Order of two Bloch levels at Γ in a tetragonal lattice with space group P4₁22

A particle in the infinite continuum has H = −∇² + V, with

V = −0.1 C₁ + 0.1 C₂ − 0.1 C₃
C₁ = cos x + cos y
C₂ = sin x sin z − sin y cos z
C₃ = cos x cos y

The coordinates are the phases bᵢ·r of the cell's reciprocal basis, so ∇² = ∂x² + ∂y² + 0.75∂z², with energies in units of ħ²b₁²/2m. Reciprocal vectors G = (h, j, l) have integer entries, and |G|² = h² + j² + 0.75l².

At Bloch vector k = (0, 0, 0), sector A is even under (x, y, z) → (−x, y, −z), and odd under (−x, −y, z + π). Sector B is even under (−y, x, z + π/2) and (x, −y, −z + π). Bound their lowest levels, E_A and E_B, and Δ = E_B − E_A.

Bounds are rounded outwards (lower ones down, upper ones up). Percentages, and bounds on Δ for this V, come from the printed numbers.

Term by term V ≥ −(0.1×2 + 0.1×2 + 0.1×1) = −0.5, and subdividing the cell proves V ≥ v = −0.325.

Sector A has symmetrized waves of kinetic energy 0.75, 1, 1.75, …, of which twelve are needed.

function | kinetic energy t | mean square
f₁ = cos z | 0.75 | 1/2
f₂ = sin y | 1 | 1/2
f₃ = cos x cos z | 1.75 | 1/4
f₄ = cos y cos z | 1.75 | 1/4
f₅ = cos x sin y | 2 | 1/4
f₆ = cos x cos y cos z | 2.75 | 1/8
f₇ = sin x sin y sin z | 2.75 | 1/8
f₈ = sin x sin 2z | 4 | 1/4
f₉ = sin 2y | 4 | 1/2
f₁₀ = sin y cos 2z | 4 | 1/4
f₁₁ = cos 2y cos z | 4.75 | 1/4
f₁₂ = cos x sin 2y | 5 | 1/4

C₁f₁ = f₃ + f₄
C₂f₁ = −(1/2) f₂ + (1/2) f₈ − (1/2) f₁₀
C₃f₁ = f₆
Vf₁ = −0.05 f₂ − 0.1 f₃ − 0.1 f₄ − 0.1 f₆ + 0.05 f₈ − 0.05 f₁₀
C₁f₂ = f₅ + (1/2) f₉
C₂f₂ = −(1/2) f₁ + f₇ + (1/2) f₁₁
C₃f₂ = (1/2) f₁₂
Vf₂ = −0.05 f₁ − 0.1 f₅ + 0.1 f₇ − 0.05 f₉ + 0.05 f₁₁ − 0.05 f₁₂

So f₁ has energy θ = 0.75, and squared couplings (after normalization) w₂ = 0.05² = 0.0025, w₃ = 0.1²/2 = 0.005, w₄ = 0.1²/2 = 0.005, w₆ = 0.1²/4 = 0.0025, w₈ = 0.05²/2 = 0.00125 and w₁₀ = 0.05²/2 = 0.00125. Orthogonal to f₁ and f₂, H ≥ t + v ≥ 1.75 − 0.325 = 1.425. So E = 0.724 is a lower bound if the Schur complement of H − E on f₁ and f₂ is nonnegative. Each other function lowers that by at most the product of its couplings over t + v − E, which leaves 1/2 × [[a, b], [b, c]], with
a = 0.026 − 0.01/0.701 − 0.0025/1.701 − 0.0025/2.951 ≥ 0.0094
c = 0.276 − 0.005/0.951 − 0.0025/1.701 − 0.0025/2.951 − 0.00125/3.701 − 0.00125/3.951 ≥ 0.2677
b = −0.05
As a > 0 and ac ≥ b², E_A ≥ 0.724. From above, f₁ + u f₂ has energy (0.75 − 0.1 u + u²)/(1 + u²), and u = 0.19 gives E_A ≤ 0.741.

Sector B starts at t = 0, 1, 1.75, …, of which eight are needed.

function | t | mean square
g₁ = 1 | 0 | 1
g₂ = cos x + cos y | 1 | 1
g₃ = sin x sin z − sin y cos z | 1.75 | 1/2
g₄ = cos x cos y | 2 | 1/4
g₅ = cos x sin y cos z − sin x cos y sin z | 2.75 | 1/4
g₆ = cos 2x + cos 2y | 4 | 1
g₇ = sin 2x sin z − sin 2y cos z | 4.75 | 1/2
g₈ = cos 2x cos y + cos x cos 2y | 5 | 1/2

C₁g₁ = g₂
C₂g₁ = g₃
C₃g₁ = g₄
Vg₁ = −0.1 g₂ + 0.1 g₃ − 0.1 g₄
C₁g₂ = g₁ + 2 g₄ + (1/2) g₆
C₂g₂ = −g₅ + (1/2) g₇
C₃g₂ = (1/2) g₂ + (1/2) g₈
Vg₂ = −0.1 g₁ − 0.05 g₂ − 0.2 g₄ − 0.1 g₅ − 0.05 g₆ + 0.05 g₇ − 0.05 g₈

Here θ = 0, and w₂ = 0.1² = 0.01, w₃ = 0.1²/2 = 0.005 and w₄ = 0.1²/4 = 0.0025. Keeping g₁ and g₂, with E = −0.0161 below 1.75 − 0.325:
a = 0.0161 − 0.005/1.4411 − 0.0025/1.6911 ≥ 0.01115
c = 0.9661 − 0.01/1.6911 − 0.0025/2.4411 − 0.0025/3.6911 − 0.00125/4.4411 − 0.00125/4.6911 ≥ 0.95793
|b| = |−0.1 − 0.005/1.6911| ≤ 0.10296
As a > 0 and ac ≥ b², E_B ≥ −0.0161. From above, g₁ + u g₂ has energy (−0.2 u + 0.95 u²)/(1 + u²), and u = 0.1 gives E_B ≤ −0.0103.

So far −0.7571 ≤ Δ ≤ −0.7343, which already puts B lower. Now let P project on a sector's n functions of least kinetic energy, listed above or not. Ritz's upper bound ignores the rest. Schur's lower bound keeps the couplings to them, but lowers V to −0.325 among them. Aronszajn's lowers W = V + 0.325 ≥ 0 to WP(PWP)⁻¹PW, and also bounds the second level, which Temple's inequality needs.

sector | n | Ritz (upper) | Schur | Aronszajn | Temple | (upper − best lower)/splitting | time
A | 1 | 0.750 | 0.646 | 0.654 | −0.736 | 13% | 4 ms
A | 4 | 0.7305 | 0.7271 | 0.7272 | 0.7064 | 0.44% | 4 ms
A | 10 | 0.727651 | 0.727611 | 0.727612 | 0.727051 | 0.0053% | 4 ms
A | 23 | 0.72761482 | 0.72761418 | 0.72761419 | 0.72759806 | 8.5×10⁻⁵% | 5 ms
B | 1 | 0.000 | −0.020 | −0.019 | −0.025 | 2.6% | 4 ms
B | 3 | −0.0132 | −0.0155 | −0.0154 | −0.0172 | 0.30% | 3 ms
B | 7 | −0.015044 | −0.015062 | −0.015062 | −0.015131 | 0.0024% | 3 ms
B | 17 | −0.01506094 | −0.01506096 | −0.01506096 | −0.01506102 | 2.7×10⁻⁶% | 4 ms

Hence −0.74267578 ≤ Δ ≤ −0.74267513, and B is lower. Among all the levels at this k (uncertified), E_A is shared by bands 2 and 3 and E_B is band 1.

First-order perturbation theory gives Δ = −0.75. Second order gives 0.75 − 0.0025/0.25 − 0.01/1 − 0.0025/2 − 0.0025/3.25 ≈ 0.72798 for A, which is provably too high, by about 0.049% of |Δ|. For B it gives 0 − 0.01/1 − 0.005/1.75 − 0.0025/2 ≈ −0.01411, which is provably too high, by about 0.13% of |Δ|.

By Hellmann–Feynman, ⟨C⟩ is a level's slope in that term's amplitude. Every term has mean 0 in f₁ and g₁. The means in the converged states are uncertified, and the last column is proved.

term | mean in state A | in state B | Δ without the term
C₁ | 0.21 | 0.22 | [−0.743, −0.742]
C₂ | −0.20 | −0.06 | [−0.751, −0.749]
C₃ | 0.03 | 0.04 | [−0.743, −0.742]